Entropy of a three-state model with anisotropic exclusions on the square lattice

Each site of the infinite square lattice is in one of the states a, b, c. Neighbours along x may not form the pair cc, and neighbours along y may not form the pair ac, in either order. All allowed configurations have weight 1. Bound κ = lim Z^(1/N), where Z sums these weights on a rectangle of N sites with free boundaries. The entropy per site is ln κ.

Bounds are rounded outwards (lower ones down, upper ones up), and the gaps between them come from the printed numbers.

Let λₙ and μₙ be the growth factors of Z per row on an open strip and on a cylinder, with rows of n sites along x. Building Z column by column instead uses a matrix S that is symmetric, because the weights are mirror symmetric. Rayleigh's principle for S, with half of a strip as trial vector, gives κ^(n−m) ≥ λₙ/λₘ for odd m < n, and tr Sⁿ gives κⁿ ≤ μₙ for even n (Calkin–Wilf).

Each growth factor is the top eigenvalue of a transfer matrix T. Rows equivalent under spatial symmetry form one class. Entry (i, j) sums the weights of all rows of class j that can follow one of class i. Rows that are forbidden, or that nothing can follow, are left out.

Strip of 1, on a, b, c: T = [1 1 0; 1 1 1; 0 1 1] has the characteristic factor x² − 2x − 1, so λ₁ = 1 + √2 ≈ 2.4142.
Strip of 2, on aa, ab, ac, bb, bc: T = [1 2 0 1 0; 1 2 1 1 1; 0 1 1 1 1; 1 2 2 1 2; 0 1 1 1 2] has the characteristic factor x⁴ − 7x³ + 7x² + 7x − 4, so λ₂ ≈ 5.5285. Closing it changes nothing, so μ₂ = λ₂.
Strip of 3, on aaa, aab, aac, aba, abb, abc, aca, acb, bab, bac, bbb, bbc, bcb, cac, cbc: T = [1 2 0 1 2 0 0 0 1 0 1 0 0 0 0; 1 2 1 1 2 1 0 0 1 1 1 1 0 0 0; 0 1 1 0 1 1 0 0 1 1 1 1 0 0 0; 1 2 0 1 2 0 1 2 1 0 1 0 1 0 0; 1 2 1 1 2 1 1 2 1 1 1 1 1 0 0; 0 1 1 0 1 1 0 1 1 1 1 1 1 0 0; 0 0 0 1 2 0 1 2 0 0 1 0 1 0 0; 0 0 0 1 2 1 1 2 0 0 1 1 1 0 0; 1 2 2 1 2 2 0 0 1 2 1 2 0 1 1; 0 1 1 0 1 1 0 0 1 2 1 2 0 1 1; 1 2 2 1 2 2 1 2 1 2 1 2 1 1 1; 0 1 1 0 1 1 0 1 1 2 1 2 1 1 1; 0 0 0 1 2 2 1 2 0 0 1 2 1 0 1; 0 0 0 0 0 0 0 0 1 2 1 2 0 1 1; 0 0 0 0 0 0 0 0 1 2 1 2 1 1 1] maps (18, 25, 17, 24, 31, 21, 16, 20, 35, 24, 41, 28, 25, 17, 19) to (230, 320, 222, 311, 401, 267, 208, 257, 446, 310, 527, 355, 325, 216, 241), so 355/28 ≤ λ₃ ≤ 222/17. Numerically, λ₃ ≈ 12.840.
Cylinder of 3, on aaa, aab, aac, abb, abc, bbb, bbc: T = [1 3 0 3 0 1 0; 1 3 1 3 2 1 1; 0 1 1 2 2 1 1; 1 3 2 3 4 1 2; 0 1 1 2 3 1 2; 1 3 3 3 6 1 3; 0 1 1 2 4 1 3] maps (25, 34, 23, 43, 28, 52, 33) to (308, 420, 284, 532, 345, 644, 406), so 406/33 ≤ μ₃ ≤ 644/52. Numerically, μ₃ ≈ 12.346.
Cylinder of 4, on aaaa, aaab, aaac, aabb, aabc, abab, abac, abbb, abbc, abcb, acac, acbc, bbbb, bbbc, bcbc: T = [1 4 0 4 0 2 0 4 0 0 0 0 1 0 0; 1 4 1 4 2 2 1 4 2 1 0 0 1 1 0; 0 1 1 2 2 1 1 3 2 1 0 0 1 1 0; 1 4 2 4 4 2 2 4 4 2 0 0 1 2 0; 0 1 1 2 3 1 1 3 3 2 0 0 1 2 0; 1 4 2 4 4 2 2 4 4 2 1 2 1 2 1; 0 1 1 2 2 1 2 3 4 1 1 2 1 2 1; 1 4 3 4 6 2 3 4 6 3 1 2 1 3 1; 0 1 1 2 3 1 2 3 5 2 1 2 1 3 1; 0 1 1 2 4 1 1 3 4 3 0 1 1 3 1; 0 0 0 0 0 1 2 2 4 0 1 2 1 2 1; 0 0 0 0 0 1 2 2 4 1 1 2 1 3 1; 1 4 4 4 8 2 4 4 8 4 2 4 1 4 2; 0 1 1 2 4 1 2 3 6 3 1 3 1 4 2; 0 0 0 0 0 1 2 2 4 2 1 2 1 4 2] maps (17, 23, 16, 30, 19, 32, 22, 38, 25, 24, 15, 17, 47, 30, 19) to (492, 672, 456, 852, 554, 920, 626, 1100, 724, 688, 427, 481, 1348, 858, 554), so 481/17 ≤ μ₄ ≤ 672/23. Numerically, μ₄ ≈ 28.783.

Each eigenvalue lies between a Rayleigh quotient and the largest ratio (Tv)ᵢ/vᵢ of a positive vector (Collatz–Wielandt), and what follows uses those enclosures unrounded, or the exact values. The table takes the best m, and gives the least gap so far in ln κ over the entropy, Δ ≈ 0.840 per site.
n | m | κ ≥ | κ ≤ | gap/Δ | time
2 | 1 | 2.2899 | 2.3513 | 3.2% | <0.01 s
3 | 1 | 2.3062 | – | 2.3% | <0.01 s
4 | 3 | 2.3136 | 2.3163 | 0.14% | <0.01 s
5 | 3 | 2.3148 | – | 0.077% | <0.01 s
6 | 5 | 2.31541 | 2.31559 | 0.0093% | 0.01 s
7 | 5 | 2.315506 | – | 0.0043% | <0.01 s
8 | 7 | 2.315547 | 2.315559 | 0.00062% | 0.06 s
9 | 7 | 2.3155541 | – | 0.00025% | 0.07 s
10 | 9 | 2.31555714 | 2.31555797 | 4.3×10⁻⁵% | 0.8 s
11 | 9 | 2.31555763 | – | 1.7×10⁻⁵% | 0.7 s
12 | 11 | 2.315557851 | 2.315557911 | 3.1×10⁻⁶% | 10 s

Parity matters here: λ₃/λ₂ = 2.3226 exceeds κ and μ₃^(1/3) = 2.3112 is below κ. Strips and cylinders with rows along y give 2.31555 ≤ κ ≤ 2.31574 up to n = 8.

Altogether 0.839650630 ≤ ln κ ≤ 0.839650657. With activities exp(∓0.0005) for state a, μ₁₂ gives κ ≤ 2.315171519 and κ ≤ 2.315944533. By convexity, with κ ≥ 2.315557851, its share ρ of the sites obeys 0.33371 ≤ ρ ≤ 0.33396.